²²Na in the d5/2–s1/2–d3/2 shell model with a surface delta force, spin 1

²²Na is modelled as three protons and three neutrons outside an inert ¹⁶O core, in the finite basis of the orbits 0d5/2, 1s1/2 and 0d3/2 at ε = 0, 0.9 and 5.1 MeV. They interact only through the surface delta force −4πA δ(Ω₁₂), with all radial integrals set to 1 and A = 1.2 MeV for pairs of isospin 0 and 1 MeV for isospin 1. Bound E, the lowest of the 777 levels with spin I = 1.

Bounds are rounded outwards (lower ones down, upper ones up). Gaps come from the printed numbers, and each set of other percentages is rounded to sum to 100%, counting any unlisted rest.

Diagonal elements of the interaction V, in MeV:
d5/2–d5/2, J = 0…5: −3.00, −1.95, −0.69, −1.10, −0.29, −1.71
d5/2–s1/2, J = 2, 3: −0.96, −2.40 (T = 0) and −1.20, 0 (T = 1)
d5/2–d3/2, J = 1…4: −4.32, −1.71, −0.89, −1.71 (T = 0) and 0, −0.34, 0, −1.14 (T = 1)
s1/2–s1/2, J = 0, 1: −1.00, −1.20
s1/2–d3/2, J = 1, 2: −2.40, −1.44 (T = 0) and 0, −0.80 (T = 1)
d3/2–d3/2, J = 0…3: −2.00, −1.44, −0.40, −1.44
Between J = 0 pairs in d5/2, s1/2, d3/2, V ≈ [−3.00, −1.73, −2.45; −1.73, −1.00, −1.41; −2.45, −1.41, −2.00].

Average over all determinants of protons (d5/2)³, neutrons (d5/2)³. Pair counts times means of the unrounded V, isospin 0 then 1, are 5.25·(−1.543) + 9.75·(−0.600) for d5/2–d5/2. With Σε = 0, this centroid, taken without regard to spin, is −13.95.

H is the sum over 15 pairs of V + (ε₁ + ε₂)/5, whose lowest eigenvalues, with their (J, T), are at least −6.502 (1, 0), −5.389 (0, 1), −3.867 (3, 0) and −3.271 (2, 0). So E ≥ 15·(−6.502) ≥ −97.53. By Yang's bound one pair state holds at most 6·20/(2·24) = 5/2 pairs, so filling the multiplets gives E ≥ (15/2)·(−6.502) + (15/2)·(−5.389) ≥ −89.19.

Minimizing ⟨H⟩ over two-body density matrices that obey necessary conditions gives a lower bound. Coupled to good angular momentum, the matrix has 63 entries, with ⟨I²⟩ = 2 (which fixes the spin only on average). D, Q and G require ⟨O†O⟩ ≥ 0 for O = aa, a†a† and a†a, and T1 and T2 require ⟨O†O + OO†⟩ ≥ 0 for a†a†a† and a†a†a, in blocks labelled by the rank and isospin of O. Where a row's optimum clearly violates a block not yet imposed, one is named.
conditions | blocks, largest size | E ≥ | gap | violated eigenvalue | time
D | 10, 5 | −75.95 | 315% | G(0, 1): −1.3 | 30 ms
DQ | 20, 5 | −75.95 | 315% | G(0, 1): −1.3 | 40 ms
DG | 22, 8 | −39.22 | 69% | T2(5/2, 1/2): −0.12 | 70 ms
DQG | 32, 8 | −39.22 | 69% | T2(5/2, 1/2): −0.12 | 80 ms
+T1 | 45, 22 | −39.22 | 69% | T2(5/2, 1/2): −0.12 | 0.2 s
+T2 | 60, 66 | −34.57 | 38% | – | 0.9 s
From above, diagonalization (5,829 states, 0.4 s) gives −28.89. So −34.57 ≤ E ≤ −28.89 MeV, with the lower bound from the +T2 row, whose own certificate isn't printed. Gaps to that upper bound are shares of 14.94 MeV, the trial state's gain below the centroid.

In the trial state, the DQG certificate's squares make up its gap of 10.33 MeV (G 84%, D 16%). Of its 12 G blocks, these matter most. Listed, from unrounded values, are the lowest eigenvalue at the DQ optimum, the MeV lost if the block is dropped, its squares' value in the trial state, and the main transitions in its leading square.
block | eigenvalue | loss | value | transitions
(0, 1) | −1.31 | 5.5 | 0.01 | 49% d5/2→d5/2, 39% d3/2→d3/2, 12% s1/2→s1/2
(1, 0) | −0.34 | 3.7 | 1.04 | 42% d3/2→d5/2, 31% d3/2→d3/2, 14% s1/2→s1/2
(1, 1) | −0.28 | 1.7 | 2.62 | 41% d3/2→d5/2, 23% d5/2→d5/2, 15% d5/2→d3/2
(2, 1) | −0.84 | 1.0 | 0.72 | 35% d3/2→s1/2, 21% d3/2→d5/2, 20% s1/2→d5/2
(3, 0) | −0.50 | 0.83 | 1.61 | 48% d3/2→d5/2, 24% d3/2→d3/2, 10% d5/2→d3/2
(2, 0) | −0.84 | 0.67 | 0.94 | 58% d3/2→s1/2, 15% s1/2→d3/2, 15% d3/2→d5/2
(3, 1) | −0.08 | 0.57 | 1.70 | 31% d5/2→s1/2, 28% d5/2→d5/2, 22% s1/2→d5/2

The orbits' occupations (uncertified), and the number of pairs in the fullest J = 0 isotriplet:
optimum | d5/2 | s1/2 | d3/2 | pairs
DQ | 3.50 | 1.31 | 1.19 | <0.001
DQG | 3.51 | 1.44 | 1.05 | 1.67
+T1 | 3.51 | 1.44 | 1.05 | 1.67
+T2 | 3.83 | 1.38 | 0.80 | 1.49
diagonalization | 3.81 | 1.35 | 0.84 | 0.81

With ⟨H⟩ ≤ −28.89 added, the last rung proves that the lowest state has, on average, 1.88 to 5.62 nucleons in d5/2, 0.06 to 3.13 in s1/2 and 0.01 to 2.40 in d3/2. So d5/2 holds at least 0.38 fewer than the 6 of simple filling.